5 to 26 fermions held together by a power-law potential in two dimensions

N identical fermions move in the two-dimensional continuum at zero total momentum, with H = Σpᵢ²/2m + Σv(rᵢⱼ) over all pairs and v(r) = r⁴. Units are ħ = m = 1. They have three spin states. Bound the bottom E of the spectrum when these hold 2 + 2 + 1, 5 + 2 + 1, 10 + 8 + 4 or 12 + 8 + 6 particles.

Bounds are rounded outwards (lower ones down, upper ones up), with each boson energy in the summary rounded up. Gaps come from the printed numbers.

Pairs. At zero total momentum H is the sum over pairs of ap² + v with a = 2/N (Hall–Post), so an even pair is above that operator's lowest even level, and an odd pair above its lowest odd one. Even pairs outnumber odd ones by at most Σ(column − row) over the Young diagram whose columns are the spin populations.
Stars. H is also half the sum, over each choice of a central particle, of the others moving independently around it in ap² + v with a = 1/(N − 1) (Lévy-Leblond). They must fill its levels by Pauli's rule. Let Fₙ be the sum of the lowest n states; labels such as 1p count the levels within a partial wave. A spin state with n particles then contributes [(N − n)Fₙ + nFₙ₋₁]/2.
Upper bounds come from determinants of oscillator orbitals, the lowest being exp(−r²/2s), filled in the order x, y, xx, xy, …. With Q quanta, their internal kinetic energy is (Q + (N − 1))/2s, and their potential energy is a sum of Talmi integrals Iₖ, the means of v in the densities r²ᵏ exp(−r²/2s). As v is convex in r², any tangent α + λr² lies below it, and that solvable problem bounds E from the same side (envelope theory).

N = 2 + 2 + 1. At a = 2/5 the even and odd levels are at least 1.272 and 2.928. The diagram gives 2, so at least 4 of the 10 pairs are odd, and E ≥ 6 × 1.272 + 4 × 2.928 ≥ 19.34. At a = 1/4 the lowest states are at or above 0.930 (1s) and 2.140 (1p ×2), so E ≥ 3 F₂ + 4 F₁ = 3 × 3.070 + 4 × 0.930 ≥ 12.93. The determinant has Q = 2 and ⟨H⟩ = 3/s + (23/4)I₀ + (7/2)I₁ + (3/4)I₂. At s = 0.208, I₀, I₁, … ≈ 0.34611, 1.0383, 2.0767, so ⟨H⟩ ≈ 14.423 + 7.182 and E ≤ 21.61. The tangent at r = 0.876 has α ≈ −0.5889 and λ ≈ 1.535, so E ≥ 10α + 6√(10λ) ≥ 17.61.

N = 5 + 2 + 1. At a = 1/4 the even and odd levels are at least 0.930 and 2.140. The diagram gives −7, so on average at least 17.5 of the 28 pairs are odd, and E ≥ 10.5 × 0.930 + 17.5 × 2.140 ≥ 47.21. At a = 1/7 the lowest states are at or above 0.640 (1s), 1.474 (1p ×2) and 2.439 (1d ×2), so E ≥ 1.5 F₅ + 2.5 F₄ + 3 F₂ + 4.5 F₁ = 1.5 × 8.466 + 2.5 × 6.027 + 3 × 2.114 + 4.5 × 0.640 ≥ 36.98. The determinant has Q = 7 and ⟨H⟩ = 7/s + (145/16)I₀ + (257/16)I₁ − (53/16)I₂ + (99/16)I₃. At s = 0.164, I₀, I₁, … ≈ 0.2152, 0.6455, 1.291, 2.152, so ⟨H⟩ ≈ 42.68 + 21.36 and E ≤ 64.04. The tangent at r = 0.891 has α ≈ −0.63025 and λ ≈ 1.5878, so E ≥ 28α + 14√(16λ) ≥ 52.91.

N = 10 + 8 + 4. At a = 1/11 the even and odd levels are at least 0.474 and 1.090. The diagram gives −63, so at least 147 of the 231 pairs are odd, and E ≥ 84 × 0.474 + 147 × 1.090 ≥ 200.0. At a = 1/21 the lowest states are at or above 0.308 (1s), 0.708 (1p ×2), 1.172 (1d ×2), 1.251 (2s), 1.687 (1f ×2) and 1.814 (2p ×2), so E ≥ 6 F₁₀ + 5 F₉ + 7 F₈ + 4 F₇ + 9 F₄ + 2 F₃ = 6 × 12.321 + 5 × 10.507 + 7 × 8.693 + 4 × 7.006 + 9 × 2.896 + 2 × 1.724 ≥ 244.8. The determinant has Q = 38 and ⟨H⟩ ≈ 29.5/s + 12788 s². At s = 0.105, ⟨H⟩ ≈ 281.0 + 141.0 and E ≤ 422.0. The tangent at r = 0.844 has α ≈ −0.5074 and λ ≈ 1.425, so E ≥ 231α + 59√(44λ) ≥ 349.9.

N = 12 + 8 + 6. At a = 1/13 the even and odd levels are at least 0.4241 and 0.9756. The diagram gives −89, so at least 207 of the 325 pairs are odd, and E ≥ 118 × 0.4241 + 207 × 0.9756 ≥ 251.9. At a = 1/25 the lowest states are at or above 0.2742 (1s), 0.6309 (1p ×2), 1.0442 (1d ×2), 1.1146 (2s), 1.5021 (1f ×2), 1.6153 (2p ×2) and 1.9974 (1g ×2), so E ≥ 7 F₁₂ + 6 F₁₁ + 9 F₈ + 4 F₇ + 10 F₆ + 3 F₅ = 7 × 14.9686 + 6 × 12.9712 + 9 × 7.7432 + 4 × 6.2411 + 10 × 4.7390 + 3 × 3.6244 ≥ 335.5. The determinant has Q = 50 and ⟨H⟩ ≈ 37.5/s + 20640 s². At s = 0.0968, ⟨H⟩ ≈ 387.4 + 193.4 and E ≤ 580.8. The tangent at r = 0.837 has α ≈ −0.4908 and λ ≈ 1.401, so E ≥ 325α + 75√(52λ) ≥ 480.6.

Summary. The first bound puts every pair in the even level. The gap is between the best lower bound and the upper one, relative to the trial state's kinetic energy.
N | no Pauli rule | parity | stars | envelope | upper bound | gap
2 + 2 + 1 | 12.72 | 19.34 | 12.93 | 17.61 | 21.61 | 16% (parity)
5 + 2 + 1 | 26.04 | 47.21 | 36.98 | 52.91 | 64.04 | 26% (envelope)
10 + 8 + 4 | 109.4 | 200.0 | 244.8 | 349.9 | 422.0 | 26% (envelope)
12 + 8 + 6 | 137.8 | 251.9 | 335.5 | 480.6 | 580.8 | 26% (envelope)
Subtracting the energy of a Gaussian state of as many bosons proves that antisymmetry costs at least 19.34 − 12.93 = 6.41 for N = 5, 52.91 − 26.46 = 26.45 for N = 8, 349.9 − 111.3 = 238.6 for N = 22 and 480.6 − 140.0 = 340.6 for N = 26.